Blume–Capel model on the breathing kagome lattice, with J₁, J₂, J₃, J₄′, h and D

The infinite breathing kagome lattice has sites (0,0), (2,0), (0,2), repeated with periods (5,0) and (0,5), with metric R² = x² + xy + y². Each site has a spin S = 0 or ±1, and H = Σ J SᵢSⱼ + Σ D Sᵢ² − Σ h Sᵢ, counting each pair once, with couplings labelled by symmetry class.

class | R² | example | pairs per site
1 | 4 | (0,0) to (2,0) | 1
2 | 9 | (−3,0) to (0,0) | 1
3 | 19 | (−3,0) to (0,2) | 2
4′ | 25 | (0,2) to (5,2) | 1

Bound the ground-state energy per site, E₀, for (J₁, J₂, J₃, J₄′, h, D) = (8, 2, −1, −1, 17, 4), (3, −3, −1, 1, 2, 4), (3, 1, 2, 2, 1, 1) and (8, 2, 2, 1, 25, 1).

With spatial averages M = ⟨S⟩, Q = ⟨S²⟩ and C = ⟨SᵢSⱼ⟩, the energy per site is E = J₁C₁ + J₂C₂ + 2J₃C₃ + J₄′C₄′ − hM + DQ. An inequality that holds in every state of a small cluster can be averaged over all the cluster's symmetry images. That makes it a linear constraint on these moments in any configuration, periodic or not. Below, a, b, c, … are the values on a cluster's sites, in order, and brackets give the classes of their pairs. Each step adds a constraint that the last optimum violates, and minimizes E again. The steps were picked from a wider search, with the final certificate known.

For (8, 2, −1, −1, 17, 4), E = −17M + 4Q + 8C₁ + 2C₂ − 2C₃ − C₄′. Term by term, E ≥ −30 at the moments (M, Q, C₁, C₂, C₃, C₄′) = (1, 0, −1, −1, 1, 1).
On the site a (0,0), the integer N = a has ⟨N⟩ = M and ⟨N²⟩ = Q, so N(N−1) ≥ 0 gives L₁ = −M + Q ≥ 0. It was −1 at the last optimum; now linear programming gives E ≥ −26 at (1, 1, −1, −1, 1, 1).
On (0,0), (2,0) [in class 1], (a+b−1)(a+b−2) ≥ 0 gives L₂ = 1 − 3M + Q + C₁ ≥ 0. It was −2; now E ≥ −44/3 at (1/3, 1, −1, −1, 1, 1).
On the sites of L₂, (a+b)(a+b−1) ≥ 0 gives L₃ = −M + Q + C₁ ≥ 0. It was −1/3; now E ≥ −27/2 at (1/2, 1, −1/2, −1, 1, 1).
On (−3,0), (0,0) [in class 2], (a+b−1)(a+b−2) ≥ 0 gives L₄ = 1 − 3M + Q + C₂ ≥ 0. It was −1/2; now E ≥ −25/2 at (1/2, 1, −1/2, −1/2, 1, 1).
On the sites of L₂, −a − b + ab ≥ −1 in all 3² states, so L₅ = 1 − 2M + C₁ ≥ 0. It was −1/2; now E ≥ −41/4 at (1/4, 3/4, −1/2, −1, 1, 1).
On (−3,0), (0,2) [in class 3], (a−b)(a−b−1) ≥ 0 gives L₆ = Q − C₃ ≥ 0. It was −1/4; now E ≥ −39/4 at (1/4, 3/4, −1/2, −1, 3/4, 1).
On the sites of L₄, −a − b + ab ≥ −1 in all 3² states, so L₇ = 1 − 2M + C₂ ≥ 0. It was −1/2; now E ≥ −9 at (0, 1, −1, −1, 1, 1).
On the triangle a (0,0), b (−5,2), c (0,2) [ac in class 1; ab in 3; bc in 4′], (a−b+c)(a−b+c−1) ≥ 0 gives L₈ = −M + 3Q + 2C₁ − 2C₃ − 2C₄′ ≥ 0. It was −3; now E ≥ −15/2 at (1/2, 1/2, 0, 0, 1/2, 0).
On (0,0), (2,0), (0,2) [all pairs in class 1], (a+b+c−1)(a+b+c−2) ≥ 0 gives L₉ = 2 − 9M + 3Q + 6C₁ ≥ 0. It was −1; now E ≥ −7 at (2/3, 2/3, 1/3, 1/3, 2/3, 1/3).
The certificate is E + 7 = 4L₅ + L₆ + 2L₇ + (1/2)L₈ + (1/2)L₉, in which no term is negative. From above, a search of periodic cells suggests S = 0 where x − y ≡ 0, 7, 8 mod 15; otherwise S = +1 (9-site cell). Per cell SᵢSⱼ sums to 3 over 9, 3 over 9, 12 over 18 and 3 over 9 pairs, which matches the optimum, so E₀ = −7.
Relative to the ordering energy (a uniformly random configuration’s energy minus this one’s), 8/3 + 7 = 29/3, the gap went 238%, 197%, 79%, 67%, 57%, 34%, 28%, 21%, 5.2%, 0, and dropping one constraint reopens it to 9.2% (L₅), 3.4% (L₆), 14% (L₇), 10% (L₈) or 5.2% (L₉). For general couplings the multipliers are (2J₃ + h + D − 2J₁ − 2J₂ − J₄′)/2 on L₁, h − J₁ − 2J₂ − 2J₃ − J₄′ − D on L₅, J₄′ − 2J₃ on L₆, J₂ on L₇, −J₄′/2 on L₈ and (2J₁ + 2J₂ + 2J₃ + 2J₄′ − h + D)/6 on L₉. Varying h alone, the proof holds for 17 ≤ h ≤ 20. Above 20 the structure is beaten by S = +1 everywhere, with moments (1, 1, 1, 1, 1, 1).

For (3, −3, −1, 1, 2, 4), E = −2M + 4Q + 3C₁ − 3C₂ − 2C₃ + C₄′. With L₁ to L₉, E ≥ −5 at (−1/6, 5/6, −1, 1, 5/6, −1).
On the sites of L₄, (b−a)(b−a−1) ≥ 0 gives L₁₀ = Q − C₂ ≥ 0. It was −1/6; now E ≥ −43/9 at (−1/9, 1, −1, 1, 1, −1).
On (−3,0), (0,0), (0,2) [bc in 1; ab in 2; ac in 3], (2b+c−2a)(2b+c−2a−1) ≥ 0 gives L₁₁ = −M + 9Q + 4C₁ − 8C₂ − 4C₃ ≥ 0. It was −62/9; now E ≥ −79/36 at (−1/9, 1, −1, 5/36, 1, −1).
On (2,0), (5,0), (0,5) [ab in 2; ac in 3; bc in 4′], (b+c−a)(b+c−a−1) ≥ 0 gives L₁₂ = −M + 3Q − 2C₂ − 2C₃ + 2C₄′ ≥ 0. It was −7/6; now E ≥ −29/18 at (−1/9, 1, −1, 13/18, −1/6, −1).
On the sites of L₉, (a+b+c)(a+b+c−1) ≥ 0 gives L₁₃ = −M + Q + 2C₁ ≥ 0. It was −8/9; now E ≥ −5/6 at (1/3, 1, −1/3, 1, −1/6, −1/2).
On a (2,0), b (5,0), c (0,2), d (0,5) [ac in 1; ab, cd in 2; ad, bc in 3; bd in 4′], N = a−b+c−d has ⟨N⟩ = 0 and ⟨N²⟩ = 4Q + 2C₁ − 4C₂ − 4C₃ + 2C₄′, so N(N−1) ≥ 0 gives L₁₄ = 2Q + C₁ − 2C₂ − 2C₃ + C₄′ ≥ 0. It was −1/2; now E ≥ −1/3 at (1/3, 1/3, 0, 1/3, 0, 0).
The certificate is E + 1/3 = (1/6)L₉ + L₁₀ + (1/2)L₁₃ + L₁₄. Take S = −1 where x − y ≡ 0 mod 3; otherwise S = +1 (9-site cell). Per cell SᵢSⱼ sums to −3 over 9, 9 over 9, −6 over 18 and −3 over 9 pairs, and the moments are (1/3, 1, −1/3, 1, −1/3, −1/3), so E₀ = −1/3.
Relative to the ordering energy, 8/3 + 1/3 = 3, the gap went 156%, 148%, 62%, 43%, 17%, 0, and dropping one constraint reopens it to 5.6% (L₉), 9.5% (L₁₀), 17% (L₁₃) or 17% (L₁₄). The simpler choice of S = 0 everywhere has moments (0, 0, 0, 0, 0, 0), so the certificate's nonzero term is L₉ = 2, and it lies (1/6)·2 = 1/3 above the lower bound.

For (3, 1, 2, 2, 1, 1), E = −M + Q + 3C₁ + C₂ + 4C₃ + 2C₄′. With L₁ to L₁₄, E ≥ −8 at (−1, 1, −1, −1, −1, −1).
On the sites of L₈, ab + ac + bc ≥ −1 in all 3³ states, so L₁₅ = 1 + C₁ + C₃ + C₄′ ≥ 0. It was −2; now E ≥ −5 at (0, 0, 0, −1, −1, 0).
On the sites of L₄, (a+b)(a+b−1) ≥ 0 gives L₁₆ = −M + Q + C₂ ≥ 0. It was −1; now E ≥ −9/2 at (0, 1, −1/2, −1, −1, 1/2).
On (5,0), (0,2), (2,5) [all pairs in class 3], ab + ac + bc ≥ −1 in all 3³ states, so L₁₇ = 1 + 3C₃ ≥ 0. It was −2; now E ≥ −19/6 at (0, 1, −1/2, −1, −1/3, −1/6).
On the sites of L₉, ab + ac + bc ≥ −1 in all 3³ states, so L₁₈ = 1 + 3C₁ ≥ 0. It was −1/2; now E ≥ −3 at (1/6, 5/6, −1/3, −2/3, −1/3, −1/3).
On a (2,0), b (5,0), c (0,2), d (5,2), e (0,5), f (2,5) [ac, bd, ef in 1; ab, ce, df in 2; ad, ae, bc, bf, cf, de in 3; af, be, cd in 4′], N = a+b+c+d+e+f has ⟨N⟩ = 6M and ⟨N²⟩ = 6Q + 6C₁ + 6C₂ + 12C₃ + 6C₄′, so N(N−1) ≥ 0 gives L₁₉ = −M + Q + C₁ + C₂ + 2C₃ + C₄′ ≥ 0. It was −4/3; now E ≥ −5/3 at (1/3, 1, −1/3, 2/3, −1/3, −1/3).
The certificate is E + 5/3 = L₁₅ + (1/3)L₁₇ + (1/3)L₁₈ + L₁₉. Take S = −1 where x − y ≡ 0 mod 3; S = +1 for 1; otherwise S = 0 (9-site cell). Per cell SᵢSⱼ sums to −3 over 9, 6 over 9, −6 over 18 and −3 over 9 pairs, and the moments are (0, 2/3, −1/3, 2/3, −1/3, −1/3), so E₀ = −5/3.
Relative to the ordering energy, 2/3 + 5/3 = 7/3, the gap went 271%, 143%, 121%, 64%, 57%, 0, and dropping one constraint reopens it to 29% (L₁₅), 29% (L₁₇), 29% (L₁₈) or 57% (L₁₉). In this structure (0,7) and its periodic copies can each change at no cost, and no two share a term, so the residual entropy is at least (1/9) ln 2 per site.

For (8, 2, 2, 1, 25, 1), E = −25M + Q + 8C₁ + 2C₂ + 4C₃ + C₄′. With L₁ to L₁₉, E ≥ −47/3 at (1, 1, 1, 1, −1/3, −1/3).
On the sites of L₆, −a − b + ab ≥ −1 in all 3² states, so L₂₀ = 1 − 2M + C₃ ≥ 0. It was −4/3; now E ≥ −282/23 at (13/23, 1, 3/23, 3/23, 3/23, −22/23).
On the sites of L₁₉, N = a+b+c+d+e+f has ⟨N⟩ = 6M and ⟨N²⟩ = 6Q + 6C₁ + 6C₂ + 12C₃ + 6C₄′, so (N−2)(N−3) ≥ 0 gives L₂₁ = 1 − 5M + Q + C₁ + C₂ + 2C₃ + C₄′ ≥ 0. It was −29/23; now E ≥ −11 at (11/15, 1, 7/15, 7/15, 7/15, −1/5).
The certificate is E + 11 = 7L₅ + L₇ + 2L₂₀ + L₂₁. Take S = −1 where x ≡ 2 mod 5; otherwise S = +1 (3-site cell). Per cell SᵢSⱼ sums to −1 over 3, −1 over 3, −2 over 6 and 3 over 3 pairs, and the moments are (1/3, 1, −1/3, −1/3, −1/3, 1), so E₀ = −11.
Relative to the ordering energy, 2/3 + 11 = 35/3, the gap went 40%, 11%, 0, and dropping one constraint reopens it to 13% (L₅), 4.3% (L₇), 17% (L₂₀) or 11% (L₂₁).

The searches whose results were kept took 0.3 s.